Rydberg blockade on a 37-site patch of the honeycomb lattice, at detuning Δ = 2

37 atoms sit on a triangular grid of spacing 1 (dots are empty):
 .   .   1   2   .   .
   3   4   .   5   6
 7   .   8   9   .  10
  11  12   .  13  14
15   .  16  17   .   .
  18  19   .  20   .
21   .  22  23   .   .
  24  25   .  26  27
28   .  29  30   .  31
  32  33   .  34  35
 .   .  36  37   .   .
A radius of 1.3 blockades 47 pairs. No such pair may be doubly excited. In units of half the Rabi frequency, H = −Σ σˣᵢ − Δk on the allowed configurations, where k counts excited atoms and Δ = 2. Bound the lowest energy E₀.

Bounds, including those on Hψ/ψ, ⟨k⟩ and the cliques' levels, are rounded outwards (lower ones down, upper ones up). Widths come from the printed bounds.

Keeping the blockade only inside the cliques {1,4}, {2,5}, {3,7}, {6,10}, {8,9}, {11,12}, {13,14}, {15}, {16,19}, {17,20}, {18,21}, {22,23}, {24,25}, {26,30}, {27,31}, {28,32}, {29,33}, {34,35}, {36,37} enlarges the space, which can only lower the energy. Each clique is then a superatom whose drive grows as √size, with lowest level −(2 + √(4 + 4×2))/2 > −2.733 and −(2 + √(4 + 4×1))/2 > −2.415, so E₀ ≥ −18×2.733 − 2.415 = −51.609. Keeping it inside the larger parts {1…18} and {19…37}, with 4668 and 8344 states, certified diagonalization gives E₀ ≥ −22.088 − 24.497 = −46.585.

Off-diagonal elements are ≤ 0, so E₀ ≥ min Hψ/ψ for any ψ > 0 (Barta). The N(k) configurations with k excitations leave at most F(k) atoms free to be excited. Take ψ = 1.39ᵏ. Then Hψ/ψ (last column) is lowest for an excited set that leaves the most free:
k | N | F | −k/1.39 − 2k − 1.39F ≥
0 | 1 | 37 | −51.43
1 | 37 | 34 | −49.98
2 | 619 | 32 | −49.92
3 | 6202 | 30 | −49.86
4 | 41,554 | 28 | −49.8
5 | 196,893 | 26 | −49.74
6 | 680,490 | 24 | −49.68
7 | 1,744,472 | 22 | −49.62
8 | 3,341,660 | 20 | −49.56
9 | 4,784,895 | 18 | −49.5
10 | 5,093,498 | 16 | −49.44
11 | 3,987,750 | 14 | −49.38
12 | 2,260,206 | 12 | −49.32
13 | 908,360 | 10 | −49.26
14 | 252,467 | 8 | −49.2
15 | 47,341 | 6 | −49.14
16 | 5923 | 5 | −50.47
17 | 502 | 3 | −50.41
18 | 29 | 1 | −50.34
19 | 1 | 0 | −51.67
So this ψ gives E₀ ≥ −51.67. From above, ψ = 4.5ᵏ weights the rows by N×20.25ᵏ, mostly k = 14 (1.6%), k = 15 (5.9%), k = 16 (15.0%), k = 17 (25.8%), k = 18 (30.2%) and k = 19 (21.1%). The unrounded weights give ⟨k⟩ ≥ 17.3948, so E₀ ≤ −(2 + 2/4.5)⟨k⟩ ≤ −42.52.

Now let ψ be any function of k. Barta gives E₀ ≥ −49.63 if every ratio r(k) = ψ(k+1)/ψ(k) has F(k)r(k) ≤ 49.63 − 2k − k/r(k−1). Rounding each down:
  r(0) = 49.63/37 → 1.341
  r(1) = (49.63 − 2 − 1/1.341)/34 → 1.378
  r(2) = (49.63 − 4 − 2/1.378)/32 → 1.38
  r(3) = (49.63 − 6 − 3/1.38)/30 → 1.381
  then 1.383, 1.385, 1.387, 1.39, 1.393, 1.398, 1.404, 1.413, 1.428, 1.452, 1.498, 1.602, 1.528, 1.501, 1.637
and finally 49.63 − 38 − 19/1.637 ≈ 0.023 ≥ 0. This is a tridiagonal eigenproblem with squared off-diagonals (k+1)F(k) = 37, 68, 96, 120, 140, 156, 168, 176, 180, 180, 176, 168, 156, 140, 120, 96, 85, 54, 19. Rayleigh's upper bound replaces F(k) by its mean (k+1)N(k+1)/N(k), giving 37, 66.9, 90.2, 107, 118, 124, 126, 123, 116, 106, 94.7, 81.6, 67.9, 54.5, 42.2, 32.0, 24.5, 18.7, 12.4.

Barta's and Rayleigh's bounds, each optimized separately, with parameters counted after symmetry and widths relative to the 4.55 that driving provably gains below −38:
  ψ(k), from the two tridiagonal eigenvalues (19 parameters): [−49.63, −42.55], 156%
The larger parts do better from below, and narrow that to [−46.585, −42.55], 89%.

Elsewhere ψ(k) gives [−8.14, −7.82] at Δ = −4, [−25.46, −20.97] at Δ = 0 and [−380.97, −380.61] at Δ = 20. For large Δ the ends approach −19Δ − 19/Δ and −19Δ − 12.4/Δ.